The anatomy of a DQG certificate for HBeBH₂, (8e, 11o)

The model geometry is planar C2v, with these bond lengths in Å: Be–B 1.89; Be–H1 1.35; B–H2, B–H3 1.21. Angles: B–Be–H1 180°, H2–B–Be 123°. H is the Coulomb Hamiltonian of 8 electrons in the 11 natural orbitals of a ¹A₁ CASSCF/cc-pVDZ solution, with 2 inner orbitals (2 a₁) kept full. This finite model is defined by its integrals in double precision, and its lower bounds say nothing about the continuum.

Orbitals (C2v labels; main atomic weights; outer means beyond the valence shells):
1 (a₁): σ(Be–H1); H1 1s 68%, Be 2s 25%
2 (a₁): σ(B–H); H2/H3 1s 50%, B 2s 34%
3 (b₂): σ(B–H); B 2p 51%, H2/H3 1s 49%
4 (a₁): σ(Be–B); B 2p 49%, B 2s 22%
5 (b₁): π(Be–B); B 2p 67%, Be 2p 15%, non-valence 18%
6 (a₁): σ*(Be–B, Be–H1); Be 2s 53%, H1 1s 24%
7 (b₂): σ*(B–H); H2/H3 1s 49%, B 2p 46%
8 (a₁): σ*(B–H); H2/H3 1s 48%, B 2s 27%
9 (a₁): σ*(Be–B, Be–H1); Be 2p 80%
10 (b₂), 11 (b₁): partly outer

The determinant Φ with occupations |22220000000⟩ lies at −41.0001 hartree. E is H's lowest singlet eigenvalue, in millihartree (mEh) from there, and −E will be called the correlation energy. Which spin and symmetry blocks of the D, Q and G conditions carry the lower bound, and which squares hold its slack?

Energy bounds are rounded outwards (lower ones down, upper ones up). The gaps and percentages that follow come from the printed numbers, except the channels' shares in Φ and Ψ, which are rounded to add up to 100%.

⟨H⟩ is linear in the one- and two-electron density matrices (the moments), so its minimum under conditions that every state obeys is a lower bound, here certified in interval arithmetic. The minimizing moments are called the optimum. With annihilators a, occupations n = a†a and their total N, ⟨B†B⟩ ≥ 0 for any linear combination B of monomials aa (D), a†a† (Q) or a†a (G). For aaa (T1) or a†aa (T2), the three-electron terms cancel in ⟨B†B + BB†⟩ ≥ 0. T2′ is ⟨B†B + CC†⟩ ≥ 0, where C is of type a†aa and B adds single annihilators to it. The moments are spin-invariant, and obey the sum rules ⟨X(N − 8)⟩ = ⟨XS_z⟩ = 0 for X = 1 or a†a. So the 8 electrons form 10 singlet and 18 triplet pairs, and the 14 holes 28 and 63. The singlet operators are P(p,q) = (a_p↑a_q↓ + a_q↑a_p↓)/√2, P(p,p) = a_p↑a_p↓ and C(p,q) = (a†_p↑a_q↑ + a†_p↓a_q↓)/√2, and the triplets are represented by R(p,q) = a_p↑a_q↑ and M(p,q) = a†_p↑a_q↓. Each condition thus splits into a singlet and a triplet channel, which are matrices with a row for each operator.

Full CI (8,538 ¹A₁ functions) gives a state Ψ with the leading weights |22220000000⟩ 0.939, |22202000000⟩ 0.014, |21120011000⟩ 0.0052, |02220200000⟩ 0.0051, |22020020000⟩ 0.0038, |20220002000⟩ 0.0029 and occupations 1.982, 1.975, 1.975, 1.945, 0.033, 0.023, 0.022, 0.020, 0.011, 0.008, 0.006. Ψ proves E ≤ −81.382 and is numerically exact, so a lower bound's gap to that is its own slack. DQG gives E ≥ −96.60 in 1.1 s, a gap of 15.218 mEh, or 19% of the correlation energy.

The multipliers found write H − L = Σ w B†B, with L the bound and w ≥ 0 in mEh, up to the sum rules and the spin average. So in Φ the squares add up to −L = 96.6 mEh. These are the largest, with the leading terms of each normalized B (all such details are uncertified).
block | terms of B that annihilate Φ | its other terms | w | ⟨B†B⟩ in Φ | product
G singlet A₁ | −0.34 C(4,9) − 0.33 C(3,10) + 0.31 C(4,6) + … | 0.38 C(1,1) − 0.23 C(2,2) − 0.15 C(3,3) + … | 1212 | 0.010 | 12.1
G singlet B₁ | 0.66 C(2,11) − 0.53 C(4,5) + 0.38 C(4,11) + … | −0.11 C(5,4) + 0.07 C(11,2) + 0.05 C(5,2) + 0.02 C(11,4) + … | 483 | 0.019 | 9.18
G singlet A₁ | 0.65 C(1,6) + 0.51 C(1,9) − 0.32 C(4,9) + … | −0.16 C(1,1) + 0.09 C(4,4) + 0.07 C(6,1) + 0.05 C(3,3) − 0.04 C(9,4) + … | 754 | 0.011 | 8.29
G singlet A₁ | 0.60 C(3,7) + 0.44 C(2,8) + 0.23 C(3,10) + … | −0.17 C(2,2) + 0.17 C(4,4) + 0.13 C(1,1) − 0.13 C(3,3) + 0.07 C(7,3) + … | 695 | 0.011 | 7.65
That is 39% of the sum.

In Ψ they add up to the gap, and the bound would be exact if every B annihilated Ψ. These are the largest there.
block | terms of B that annihilate Φ | its other terms | w | ⟨B†B⟩ in Ψ | product
G singlet B₂ | 0.58 C(2,10) + 0.39 C(2,7) − 0.31 C(4,7) + … | −0.05 C(7,4) + 0.02 C(10,2) + 0.02 C(7,2) + 0.02 C(10,4) − 0.02 C(9,3) + … | 463 | 0.0018 | 0.833
G singlet A₁ | 0.49 C(4,9) − 0.40 C(2,8) − 0.37 C(4,6) + … | 0.22 C(4,4) − 0.18 C(2,2) − 0.05 C(1,1) + … | 428 | 0.0017 | 0.728
G singlet B₂ | 0.68 C(3,8) + 0.43 C(2,7) − 0.30 C(2,3) + … | 0.06 C(8,3) + 0.04 C(7,2) + 0.04 C(7,4) − 0.02 C(10,4) − 0.01 C(10,2) + … | 632 | 0.0010 | 0.632
G singlet A₁ | −0.34 C(4,9) − 0.33 C(3,10) + 0.31 C(4,6) + … | 0.38 C(1,1) − 0.23 C(2,2) − 0.15 C(3,3) + … | 1212 | 0.00044 | 0.533
That is 18% of the sum.

Each channel's share of those two sums, over all its squares before rounding, and the bound without it:
channel | rows | in Φ | in Ψ | E ≥ without it | factor on the gap
D singlet | 66 | 20% | 15% | −108.6 | ×1.79
D triplet | 55 | < 1% | 16% | −103.3 | ×1.44
Q singlet | 66 | 17% | 8% | −100.21 | ×1.24
Q triplet | 55 | < 1% | < 1% | −96.60 | ×1.00
G singlet | 121 | 52% | 42% | −390 | ×20.3
G triplet | 121 | 11% | 19% | −106.9 | ×1.68

Without the G singlet, the optimum violates G, for example on orbitals 2, 3 [σ(B–H)], 4 [σ(Be–B)] and 7, 8 [σ*(B–H)]. Take B₁ = a†₃↑a₂↑, B₂ = a†₃↑a₈↑ and B₃ = a†₄↑a₇↑.
rounded mean of | Ψ | optimum
B₁†B₁ = n₂↑(1−n₃↑) = n₂↑ − n₂↑n₃↑ | 0.012 | 0.104
B₂†B₂ = (1−n₃↑)n₈↑ = n₈↑ − n₃↑n₈↑ | 0.004 | 0.088
B₃†B₃ = (1−n₄↑)n₇↑ = n₇↑ − n₄↑n₇↑ | 0.003 | 0.054
B₁†B₂ = (1 − n₃↑)a†₂↑a₈↑ | 0.000 | 0.103
B₁†B₃ = a†₂↑a₃↑a†₄↑a₇↑ = a†₂↑a†₄↑a₇↑a₃↑ | 0.000 | 0.087
B₂†B₃ = a†₈↑a₃↑a†₄↑a₇↑ = −a†₄↑a†₈↑a₇↑a₃↑ | 0.001 | −0.040
For B = B₁ − B₂ − B₃, the last column gives ⟨B†B⟩ = 0.104 + 0.088 + 0.054 − 2×0.103 − 2×0.087 − 2×0.040 = −0.214, against 0.021 in Ψ.

Without the D singlet, the optimum violates D, for example on orbitals 4 [σ(Be–B)], 5 [π(Be–B)] and 7 [σ*(B–H)]. Take B₁ = a₄↓a₄↑, B₂ = a₅↓a₅↑ and B₃ = a₇↓a₇↑.
rounded mean of | Ψ | optimum
B₁†B₁ = n₄↑n₄↓ | 0.969 | 0.956
B₂†B₂ = n₅↑n₅↓ | 0.015 | 0.018
B₃†B₃ = n₇↑n₇↓ | 0.006 | 0.004
B₁†B₂ = a†₄↑a†₄↓a₅↓a₅↑ | −0.117 | −0.125
B₁†B₃ = a†₄↑a†₄↓a₇↓a₇↑ | −0.039 | −0.085
B₂†B₃ = a†₅↑a†₅↓a₇↓a₇↑ | 0.005 | −0.009
For B = B₁ + 3B₂ + 3B₃, the last column gives ⟨B†B⟩ = 0.956 + 9×0.018 + 9×0.004 − 6×0.125 − 6×0.085 − 18×0.009 = −0.268, against 0.312 in Ψ.

Without the G triplet, the optimum violates G, for example on orbitals 1 [σ(Be–H1)] and 5 [π(Be–B)]. Take B₁ = a†₅↑a₅↓ and B₂ = a†₁↑a₁↓.
rounded mean of | Ψ | optimum
B₁†B₁ = (1−n₅↑)n₅↓ = n₅↓ − n₅↑n₅↓ | 0.001 | 0.002
B₂†B₂ = (1−n₁↑)n₁↓ = n₁↓ − n₁↑n₁↓ | 0.000 | 0.000
B₁†B₂ = a†₅↓a₅↑a†₁↑a₁↓ = a†₁↑a†₅↓a₅↑a₁↓ | 0.000 | −0.007
In the last column B₂ has a mean square of about zero, which by Cauchy–Schwarz leaves no room for such a cross term. For B = B₁ + B₂, ⟨B†B⟩ = 0.002 + 0.000 − 2×0.007 = −0.012, against 0.001 in Ψ.

Without the D triplet, the optimum violates D, for example on orbitals 5 [π(Be–B)] and 11 [partly outer]. For B = a₁₁↑a₅↑, B†B = n₅↑n₁₁↑ has the rounded mean 0.000 in Ψ, but −0.002 in that optimum.

Without the Q singlet, the optimum violates Q, for example on orbitals 1 [σ(Be–H1)], 4 [σ(Be–B)] and 6 [σ*(Be–B, Be–H1)]. Take B₁ = a†₆↑a†₆↓, B₂ = a†₄↑a†₄↓ and B₃ = a†₁↑a†₁↓.
rounded mean of | Ψ | optimum
B₁†B₁ = (1−n₆↑)(1−n₆↓) = 1 − n₆↑ − n₆↓ + n₆↑n₆↓ | 0.9848 | 0.9838
B₂†B₂ = (1−n₄↑)(1−n₄↓) = 1 − n₄↑ − n₄↓ + n₄↑n₄↓ | 0.0239 | 0.0210
B₃†B₃ = (1−n₁↑)(1−n₁↓) = 1 − n₁↑ − n₁↓ + n₁↑n₁↓ | 0.0087 | 0.0064
B₁†B₂ = a₆↓a₆↑a†₄↑a†₄↓ = a†₄↑a†₄↓a₆↓a₆↑ | −0.0408 | −0.0540
B₁†B₃ = a₆↓a₆↑a†₁↑a†₁↓ = a†₁↑a†₁↓a₆↓a₆↑ | −0.0729 | −0.0809
B₂†B₃ = a₄↓a₄↑a†₁↑a†₁↓ = a†₁↑a†₁↓a₄↓a₄↑ | 0.0015 | −0.0008
For B = B₁ + 2B₂ + 9B₃, the last column gives ⟨B†B⟩ = 0.9838 + 4×0.0210 + 81×0.0064 − 4×0.0540 − 18×0.0809 − 36×0.0008 = −0.1148, against 0.3637 in Ψ.

Dropping a single symmetry block of G gives these lower bounds, and factors on the gap.
symmetry | rows | singlet | triplet
A₁ | 49 | −332 (×16.5) | −104.3 (×1.51)
A₂ | 12 | −96.61 (×1.00) | −96.62 (×1.00)
B₁ | 24 | −112.2 (×2.03) | −96.92 (×1.02)
B₂ | 36 | −110.4 (×1.91) | −97.43 (×1.05)

Adding three-index channels to DQG, one at a time:
added | rows | E ≥ | gap closed | seconds
T1 doublet | 440 | −90.92 | 37% | 2.7
T1 quartet | 165 | −96.06 | 3.5% | 1.6
T2′ doublet | 1342 | −81.695 | 98% | 25
T2′ quartet | 605 | −87.66 | 59% | 3.6
all four | 2552 | −81.691 | 98% | 26